Certified correlations of the spin-½ Heisenberg J₁–J₂ chain with a field along z and a field along x

Each site n ∈ ℤ has a spin Sₙ of length ½ (ħ = 1), and

H = Σₙ [Sₙ·Sₙ₊₁ + Sₙ·Sₙ₊₂ − 0.25 Sᶻₙ − 0.5 Sˣₙ].

Bound the mean of O = SˣₙSˣₙ₊₁, averaged over n, in every ground state, and then other correlations.

Bounds are rounded outwards (lower ones down, upper ones up). Widths come from the printed bounds.

The spectrum of O runs from −0.25 to 0.25. A matrix-product state of bond dimension χ = 48 has energy at most U = −0.492 per site. A ground state of H is a trial state for H + tΣₙO, so if that operator's energy is at least L(t), then t⟨O⟩ ≥ L(t) − U.

For t = 2, that operator is the sum of the translates of

K = 0.5 S₁·S₂ + 0.5 S₂·S₃ + S₁·S₃ − 0.115 Sᶻ₁ − 0.02 Sᶻ₂ − 0.115 Sᶻ₃ − 0.205 Sˣ₁ − 0.09 Sˣ₂ − 0.205 Sˣ₃ + Sˣ₁Sˣ₂ + Sˣ₂Sˣ₃.

The lowest of the 8 levels of K is −0.7989. So ⟨O⟩ ≥ (−0.799 + 0.492)/2 ≥ −0.154.

For t = −2, take

K = 0.5 S₁·S₂ + 0.5 S₂·S₃ + S₁·S₃ − 0.125 Sᶻ₁ − 0.125 Sᶻ₃ − 0.25 Sˣ₁ − 0.25 Sˣ₃ − Sˣ₁Sˣ₂ − Sˣ₂Sˣ₃.

The lowest of the 8 levels of K is −0.75. So ⟨O⟩ ≤ (−0.75 + 0.492)/(−2) ≤ 0.129.

Averaged over translations, any state's density matrix on S₁…S₆ has equal marginals on its first and last five spins. Minimizing the energy over all such matrices, at round values of t picked with hindsight from the optimization below, gives:

t | L(t) | ⟨O⟩
−5 | −1.003 | ≤ 0.103
−2 | −0.545 | ≤ 0.027
−1 | −0.532 | ≤ 0.040
1 | −0.584 | ≥ −0.092
2 | −0.667 | ≥ −0.088
5 | −1.310 | ≥ −0.164

With t optimized for each side, and shown rounded, the interval closes as follows. Each row rests on separate certificates, which are not printed. Widths are fractions of the operator's spectral range.

cluster | L(0) | best t (lower, upper) | ⟨O⟩ | width | time
S₁S₂S₃ | −0.75001 | 3.114, −3.99 | −0.132 to 0.065 | 39% | 0.02 s
S₁…S₄ | −0.75001 | 2.45, −3.99 | −0.106 to 0.065 | 34% | 0.03 s
S₁…S₅ | −0.552 | 1.9, −1.95 | −0.089 to 0.027 | 23% | 0.05 s
S₁…S₆ | −0.540 | 2.09, −1.9 | −0.088 to 0.027 | 23% | 0.2 s

Without any U, S₁…S₆ allows −0.25 to 0.25; with U = −0.276 (χ = 1), −0.189 to 0.101; with U = −0.413 (χ = 2), −0.125 to 0.061; with U = −0.475 (χ = 4), −0.096 to 0.035; with U = −0.4852 (χ = 8), −0.091 to 0.030.

The same method bounds other means. The last two columns, from the density matrix that gives L(0) and from the trial state, are uncertified.

operator | spectral range | proved on S₁…S₆ | width | at L(0) | trial state
Sₙ·Sₙ₊₁ | 1 | −0.259 to 0.028 | 29% | −0.062 | −0.086
Sₙ·Sₙ₊₂ | 1 | −0.501 to −0.231 | 27% | −0.452 | −0.376
Sᶻₙ | 1 | −0.074 to 0.130 | 20% | 0.021 | 0.024
Sˣₙ | 1 | −0.048 to 0.164 | 21% | 0.041 | 0.047
SˣₙSˣₙ₊₁ | 0.5 | −0.088 to 0.027 | 23% | −0.020 | −0.029
SᶻₙSᶻₙ₊₁ | 0.5 | −0.088 to 0.021 | 22% | −0.021 | −0.029
SʸₙSʸₙ₊₁ | 0.5 | −0.088 to 0.018 | 21% | −0.021 | −0.029
SˣₙSˣₙ₊₂ | 0.5 | −0.209 to −0.064 | 29% | −0.150 | −0.125
SᶻₙSᶻₙ₊₂ | 0.5 | −0.211 to −0.064 | 29% | −0.151 | −0.126

The signs of ⟨Sₙ·Sₙ₊₁⟩, ⟨Sᶻₙ⟩, ⟨Sˣₙ⟩, ⟨SˣₙSˣₙ₊₁⟩, ⟨SᶻₙSᶻₙ₊₁⟩ and ⟨SʸₙSʸₙ₊₁⟩ stay open.